Spectral gap of a quantum graph with ten vertices and 16 wires

The wires are AB, BC, CJ, DF of length 1; AC, AD, DI, FG, FH, GH of length 2; BE, BI, EF, EG, GI, HI of length 4. The Hamiltonian is −d²/dx², with ψ continuous and outgoing slopes that add up to zero at each vertex, so λ₁ = 0. Bound the gap λ₂. Then enclose the next levels.

Bounds are rounded outwards (lower ones down, upper ones up). Percentages and ratios come from the printed bounds.

Cutting CJ disconnects the graph, so rearrangement compares it only with an interval of the same length 40 (Nicaise): λ₂ ≥ π²/1600 ≥ 0.00616.

From above, take ψ linear on each wire, with A = 9, B = 9, C = 11, D = 0, E = −1, F = −4, G = −6, H = −6, I = −2, J = 12.

wire | ℓ | ∫ψ′² | ∫ψ | ∫ψ²
AB | 1 | 0 | 9 | 81
AC | 2 | 2 | 20 | 602/3
AD | 2 | 81/2 | 9 | 54
BC | 1 | 4 | 10 | 301/3
BE | 4 | 25 | 16 | 292/3
BI | 4 | 121/4 | 14 | 268/3
CJ | 1 | 1 | 23/2 | 397/3
DF | 1 | 16 | −2 | 16/3
DI | 2 | 2 | −2 | 8/3
EF | 4 | 9/4 | −10 | 28
EG | 4 | 25/4 | −14 | 172/3
FG | 2 | 2 | −10 | 152/3
FH | 2 | 2 | −10 | 152/3
GH | 2 | 0 | −12 | 72
GI | 4 | 4 | −16 | 208/3
HI | 4 | 4 | −16 | 208/3
all | 40 | 565/4 | −5/2 | 3481/3

With its mean removed, λ₂ ≤ (565/4)/(3481/3 − (−5/2)²/40) = 13560/111377 ≤ 0.1218.

On all such functions, ∫ψ′² − 0.12∫ψ² has the diagonal (1.8, 2.1, 2.34, 1.8, 0.27, 1.89, 1.02, 0.93, 0.69, 0.96) and the off-diagonals −1.02 for ℓ = 1, −0.54 for ℓ = 2 and −0.33 for ℓ = 4. Of its pivots 1.80, 1.52, 1.02, 1.40, 0.093, −1.20, 3.87, 1.12, 1.01, 0.0053, one is negative, so these functions' gap exceeds 0.12. The rest of a general ψ vanishes at the vertices, adds its energy without a cross term, and costs at least π²/16. By Cauchy–Schwarz, 1/λ₂ ≤ 1/0.12 + 16/π², so λ₂ ≥ 0.1004. Dividing the wires into equal elements, the same two arguments give:

length | nodes | lower | upper | width/upper | time
1 | 34 | 0.1125 | 0.1139 | 1.2% | 2 ms
1/2 | 74 | 0.11273 | 0.11306 | 0.29% | 4 ms
1/4 | 154 | 0.112777 | 0.112859 | 0.073% | 10 ms
1/8 | 314 | 0.112788 | 0.112809 | 0.019% | 70 ms

On a wire of length ℓ, a solution of energy k² is fixed by its end values, which allows an exact count. The number of levels below k² is Σ⌊kℓ/π⌋ plus the number of negative Gaussian pivots of the vertex matrix with diagonal Σ cot kℓ and off-diagonals −1/sin kℓ.

Here every kℓ is below π, so only the pivots count.

k | pivots, A to J | count
0.33584 | 5.38, 4.48, 3.04, 4.18, 0.109, −15.9, 7.97, 2.91, 2.58, 9.7×10⁻⁵ | 1
0.33585 | 5.38, 4.48, 3.04, 4.18, 0.109, −15.9, 7.97, 2.91, 2.58, −9.5×10⁻⁵ | 2

The count alone gives 0.1127885 ≤ λ₂ ≤ 0.1127953, and its lower bound is 18 times the first one.

The same count encloses the next levels, here beside Friedlander's lower bound (nπ/80)² and the levels ((n − 1)π/40)² of an interval, which are no bound in general.

n | Friedlander | interval | lower | upper
3 | 0.0138 | 0.0247 | 0.1542 | 0.1543
4 | 0.0246 | 0.0555 | 0.3347 | 0.3349
5 | 0.0385 | 0.0987 | 0.3754 | 0.3755
6 | 0.0555 | 0.154 | 0.4346 | 0.4347
7 | 0.0755 | 0.222 | 0.6168 | 0.6169
8 | 0.0986 | 0.302 | 0.6334 | 0.6335
9 | 0.124 | 0.395 | 0.6885 | 0.6886
10 | 0.154 | 0.500 | 1.107 | 1.108
11 | 0.186 | 0.617 | 1.144 | 1.145
12 | 0.222 | 0.746 | 1.352 | 1.353